Consistent marginals for the spin-½ Ising chain with a field along z, a field along x and a Dzyaloshinskii–Moriya term

Each site n ∈ ℤ has a spin Sₙ of length ½ (ħ = 1), and

H = Σₙ [−SˣₙSˣₙ₊₁ − 0.5 Sᶻₙ − 0.25 Sˣₙ + 0.5 (SᶻₙSˣₙ₊₁ − SˣₙSᶻₙ₊₁)].

Bound the ground-state energy per site, e, by requiring a cluster's density matrix to look translation invariant.

Gaps and percentages come from the printed, rounded numbers.

On S₁S₂S₃, sharing each term equally among its copies gives

K = −(1/2) (Sˣ₁Sˣ₂ + Sˣ₂Sˣ₃) − (1/6) (Sᶻ₁ + Sᶻ₂ + Sᶻ₃) − (1/12) (Sˣ₁ + Sˣ₂ + Sˣ₃) + (1/4) (Sᶻ₁Sˣ₂ − Sˣ₁Sᶻ₂ + Sᶻ₂Sˣ₃ − Sˣ₂Sᶻ₃),

whose translates add up to H. The lowest of the 8 levels of K is −0.45690. So e ≥ −0.45690 (bounds are verified and rounded outwards). Averaged over translations, the true state has the same reduced density matrix (marginal) on S₁S₂ and S₂S₃, and minimizing ⟨K⟩ under that condition raises the bound to −0.42584. To see what matters, each row below requires one more operator to have the same mean on all its copies in the cluster. Each was picked for its gain and simplicity, from up to 13 tried at that step.

operator | copies' means in the previous optimal density matrix | e ≥ | part of the full gain so far
Sᶻₙ | 0.08, 0.20, 0.39 | −0.42663 | 97%
Sˣₙ | 0.449, 0.444, 0.446 | −0.42584 | 100%

The multipliers of these conditions add terms that cancel between translates. Rounded, they give the certificate

K′ = −0.5 Sˣ₁Sˣ₂ − 0.5 Sˣ₂Sˣ₃ − 0.116 Sᶻ₁ − 0.431 Sᶻ₂ + 0.047 Sᶻ₃ + 0.278 Sˣ₁ − 0.52 Sˣ₂ − 0.008 Sˣ₃ + 0.25 (Sᶻ₁Sˣ₂ − Sˣ₁Sᶻ₂) + 0.25 (Sᶻ₂Sˣ₃ − Sˣ₂Sᶻ₃).

The lowest of the 8 levels of K′ is −0.42631. So e ≥ −0.42631. The last row's −0.42584 uses the multipliers before rounding, in a separate certificate.

On S₁…S₄, equal shares give −0.44731, and equal marginals on S₁S₂S₃ and S₂S₃S₄ give −0.425598.

operator | copies' means in the previous optimal density matrix | e ≥ | part of the full gain so far
Sᶻₙ | 0.09, 0.17, 0.22, 0.40 | −0.42617 | 97%
Sˣₙ | 0.453, 0.451, 0.449, 0.450 | −0.42589 | 99%

Rounded, the multipliers of these conditions give

K″ = −0.34 Sˣ₁Sˣ₂ − 0.32 Sˣ₂Sˣ₃ − 0.34 Sˣ₃Sˣ₄ − 0.08 Sᶻ₁ − 0.24 Sᶻ₂ − 0.22 Sᶻ₃ + 0.04 Sᶻ₄ + 0.18 Sˣ₁ − 0.24 Sˣ₂ − 0.21 Sˣ₃ + 0.02 Sˣ₄ + 0.16 (Sᶻ₁Sˣ₂ − Sˣ₁Sᶻ₂) + 0.18 (Sᶻ₂Sˣ₃ − Sˣ₂Sᶻ₃) + 0.16 (Sᶻ₃Sˣ₄ − Sˣ₃Sᶻ₄).

The lowest of the 16 levels of K″ is −0.42599. So e ≥ −0.42599. The last row's −0.42589 uses the multipliers before rounding, and the full −0.425598 uses all the conditions, in separate certificates.

Matrix-product states of bond dimension χ give e ≤ −0.425572 (χ = 2 to 32). The best product state found has −0.424580, so the correlation energy is about 0.000992. The table's three lower bounds impose no condition, equal means for the terms of H, and equal marginals. The gap from the third to −0.425572 is given relative to the correlation energy.

cluster | states | no condition | terms of H | marginals | gap | time
S₁S₂ | 4 | −0.487 | −0.4293 | −0.4293 | 376% | 0.4 s
S₁S₂S₃ | 8 | −0.45690 | −0.42584 | −0.42584 | 27% | 0.02 s
S₁…S₄ | 16 | −0.44731 | −0.425615 | −0.425598 | 2.6% | 0.02 s
S₁…S₅ | 32 | −0.443 | −0.425593 | −0.425575 | 0.30% | 0.04 s

Hence −0.425575 ≤ e ≤ −0.425572. The lower bound comes from the marginals on S₁…S₅, by a separate certificate that is not printed.

uncertified mean | optimum on 3 spins | on 5 | trial state
SˣₙSˣₙ₊₁ | 0.209 | 0.210 | 0.210
Sᶻₙ | 0.207 | 0.204 | 0.204
Sˣₙ | 0.452 | 0.455 | 0.455
SᶻₙSˣₙ₊₁ − SˣₙSᶻₙ₊₁ | 0.000 | 0.000 | 0.000

The optimum has entropy under 0.01 bits on S₁S₂S₃ but 0.03 on S₁S₂, a drop that no translation-invariant state can have. On S₁…S₅ the drop is 0.016 bits.

With coefficient g on O = SᶻₙSˣₙ₊₁ − SˣₙSᶻₙ₊₁, equal marginals within S₁…S₅ and freshly optimized trial states with χ ≤ 16 give:

g | e ≥ | e ≤ | product state | gap | ⟨O⟩ at the optimum | in the trial state
0.25 | −0.425575 | −0.425572 | −0.424580 | 0.30% | 0.000 | 0.000
0.5 | −0.425575 | −0.425572 | −0.424580 | 0.30% | 0.000 | 0.000
0.75 | −0.425575 | −0.425572 | −0.424580 | 0.30% | 0.000 | 0.000
1 | −0.425575 | −0.425572 | −0.424580 | 0.30% | 0.000 | 0.000
1.5 | −0.553 | −0.532 | −0.435 | 22% | −0.295 | −0.274